The order of the levels of the Hellmann pseudopotential

In the continuum in three dimensions, H = −½∇² + V(r) in atomic units, with V(r) = −1/r + 20e^(−r)/r. A level's label starts with its number of radial nodes plus ℓ + 1. In what order do the lowest levels come, and how short a proof does each step have?

Bounds are rounded outwards (lower ones down, upper ones up), and each staircase's heights away from the curve that it bounds, sometimes with an extra margin. Gaps between levels come from the printed numbers.

At a fixed energy ε, w = √r times the radial function obeys w″ = Qw in the variable ln r, with Q = (ℓ + ½)² + 2r²(V − ε). By Sturm's theorem its zeros count the sector's levels below ε, and raising Q can only remove zeros. So a staircase above Q can prove that one level is below ε, and a staircase below Q that the next is above. The table lists consecutive levels from a validated integration, with the running number of states, not counting spin. It then gives the gap to the next level, between the middles of their intervals and relative to the lower one's binding energy, a separating ε, and the fewest steps found for the two staircases, with at most 60 each and round radii.

level | E between | states | gap | ε | steps
1s | −0.1016 and −0.1015 | 1 | 21% | −0.091 | 13 + 6
2p | −0.07997 and −0.07996 | 4 | 35% | −0.06 | 6 + 4
3d | −0.05160 and −0.05159 | 9 | 7.1% | −0.05 | 30 + 37
2s | −0.04793 and −0.04792 | 10 | 16% | −0.044 | 21 + 16
3p | −0.04020 and −0.04019 | 13 | 23% | −0.034 | 11 + 5
4f | −0.03110 and −0.03109 | 20 | 6.0% | −0.0302 | 25 + 41
4d | −0.02923 and −0.02922 | 25 | 4.6% | – | none found
3s | −0.02790 and −0.02789 | 26 | 13% | −0.026 | 27 + 26
4p | −0.02430 and −0.02429 | 29 | – | – | –

Three of these pairs of staircases are written out below. On a step of height ±k², let a be k times its length in ln r. Then y = w′/w becomes k(y + k tanh a)/(k + y tanh a) for +k², and k(y − k tan a)/(k + y tan a) for −k². A finite first step starts w at y = k, and the last step adds a zero if it's entered with y < −k. A wall is an infinitely high step, which starts w at zero or ends the count. Each row gives the radius where a step ends, its height (proved in interval arithmetic), a, the new y and the zeros so far. The proof itself uses unrounded a and y.

For 1s < −0.091, Q = 0.25 − 2r + 0.182r² + 40r e^(−r), and a staircase above Q must give at least one zero:
r | height | a | y | zeros
2.45 | 13.24 | – | 3.639 | 0
3.1 | 4.9 | 0.5209 | 2.630 | 0
3.6 | 1.39 | 0.1763 | 2.041 | 0
4.1 | −0.65 | 0.1049 | 1.545 | 0
4.7 | −2.17 | 0.2012 | 1.025 | 0
5.4 | −3.41 | 0.2564 | 0.4722 | 0
7.6 | −4.26 | 0.7054 | −1.076 | 0
8.8 | −3.2 | 0.2623 | −1.855 | 0
10 | −1.53 | 0.1581 | −2.698 | 0
11.5 | 1.33 | 0.1612 | −4.014 | 0
14 | 7.93 | 0.5539 | −9.196 | 0
20.5 | 35.74 | 2.280 | 6.599 | 1
∞ | wall | – | – | 1

For 2p > −0.091, Q = 2.25 − 2r + 0.182r² + 40r e^(−r), and a staircase below Q must give no zeros:
r | height | a | y | zeros
3.4 | 2.09 | – | 1.446 | 0
4.4 | −0.87 | 0.2405 | 0.8818 | 0
9 | −2.68 | 1.172 | −1.317 | 0
11 | −0.97 | 0.1976 | −2.068 | 0
14 | 2.27 | 0.3633 | −2.956 | 0
∞ | 9.92 | – | k ≈ 3.150 | 0

For 2s < −0.044, Q = 0.25 − 2r + 0.088r² + 40r e^(−r), and a staircase above Q must give at least two zeros:
r | height | a | y | zeros
2.25 | 13.2 | – | 3.633 | 0
2.85 | 5.7 | 0.5644 | 2.730 | 0
3.3 | 1.9 | 0.2021 | 2.154 | 0
3.7 | −0.5 | 0.08090 | 1.682 | 0
4 | −2.2 | 0.1156 | 1.334 | 0
4.4 | −3.4 | 0.1757 | 0.8917 | 0
4.8 | −4.6 | 0.1866 | 0.4513 | 0
5.3 | −5.7 | 0.2366 | −0.1189 | 0
5.9 | −6.8 | 0.2797 | −0.8793 | 0
6.6 | −7.8 | 0.3131 | −1.986 | 0
9.4 | −8.7 | 1.043 | 45.39 | 1
13.5 | −10.7 | 1.184 | 1.065 | 1
15.5 | −9.6 | 0.4280 | −0.3013 | 1
17 | −8.3 | 0.2661 | −1.119 | 1
18.5 | −6.6 | 0.2172 | −1.865 | 1
20 | −4.5 | 0.1654 | −2.600 | 1
22 | −1.1 | 0.09996 | −3.601 | 1
24.5 | 4.1 | 0.2179 | −5.120 | 1
28 | 13.3 | 0.4870 | −9.495 | 1
39 | 56.2 | 2.484 | 8.439 | 2
∞ | wall | – | – | 2

For 3p > −0.044, Q = 2.25 − 2r + 0.088r² + 40r e^(−r), and a staircase below Q must give at most one zero:
r | height | a | y | zeros
1.7 | 2.24 | – | 1.497 | 0
2.65 | 5.05 | 0.9976 | 2.128 | 0
3.3 | 1.47 | 0.2660 | 1.678 | 0
3.8 | −0.68 | 0.1163 | 1.278 | 0
4.3 | −2.39 | 0.1911 | 0.8437 | 0
4.8 | −3.75 | 0.2130 | 0.3882 | 0
5.4 | −5.01 | 0.2636 | −0.2063 | 0
6.2 | −6.27 | 0.3459 | −1.143 | 0
7.3 | −7.47 | 0.4464 | −3.064 | 0
15.5 | −9.11 | 2.273 | 0.2299 | 1
17.5 | −7.61 | 0.3348 | −0.7092 | 1
19.5 | −5.81 | 0.2608 | −1.468 | 1
22 | −3.29 | 0.2188 | −2.282 | 1
25 | 0.84 | 0.1172 | −3.065 | 1
30 | 7.24 | 0.4906 | −3.819 | 1
∞ | 21.44 | – | k ≈ 4.630 | 1

For 3p < −0.034, Q = 2.25 − 2r + 0.068r² + 40r e^(−r), and a staircase above Q must give at least two zeros:
r | height | a | y | zeros
3.1 | 15.2 | – | 3.899 | 0
4.2 | 2.3 | 0.4606 | 2.160 | 0
5.3 | −2.4 | 0.3604 | 1.034 | 0
6.8 | −5.3 | 0.5737 | −0.3521 | 0
11.5 | −7.9 | 1.477 | 91.72 | 1
18 | −11.7 | 1.532 | 0.003558 | 1
21.5 | −9.3 | 0.5419 | −1.831 | 1
25 | −5.2 | 0.3439 | −3.716 | 1
30 | 3.5 | 0.3411 | −8.925 | 1
43 | 42 | 2.333 | 7.298 | 2
∞ | wall | – | – | 2

For 4f > −0.034, Q = 12.25 − 2r + 0.068r² + 40r e^(−r), and a staircase below Q must give no zeros:
r | height | a | y | zeros
6.6 | 2.37 | – | 1.539 | 0
9.6 | −0.66 | 0.3044 | 0.8050 | 0
22 | −2.46 | 1.301 | −1.703 | 0
28.5 | 1.16 | 0.2788 | −2.473 | 0
∞ | 10.48 | – | k ≈ 3.237 | 0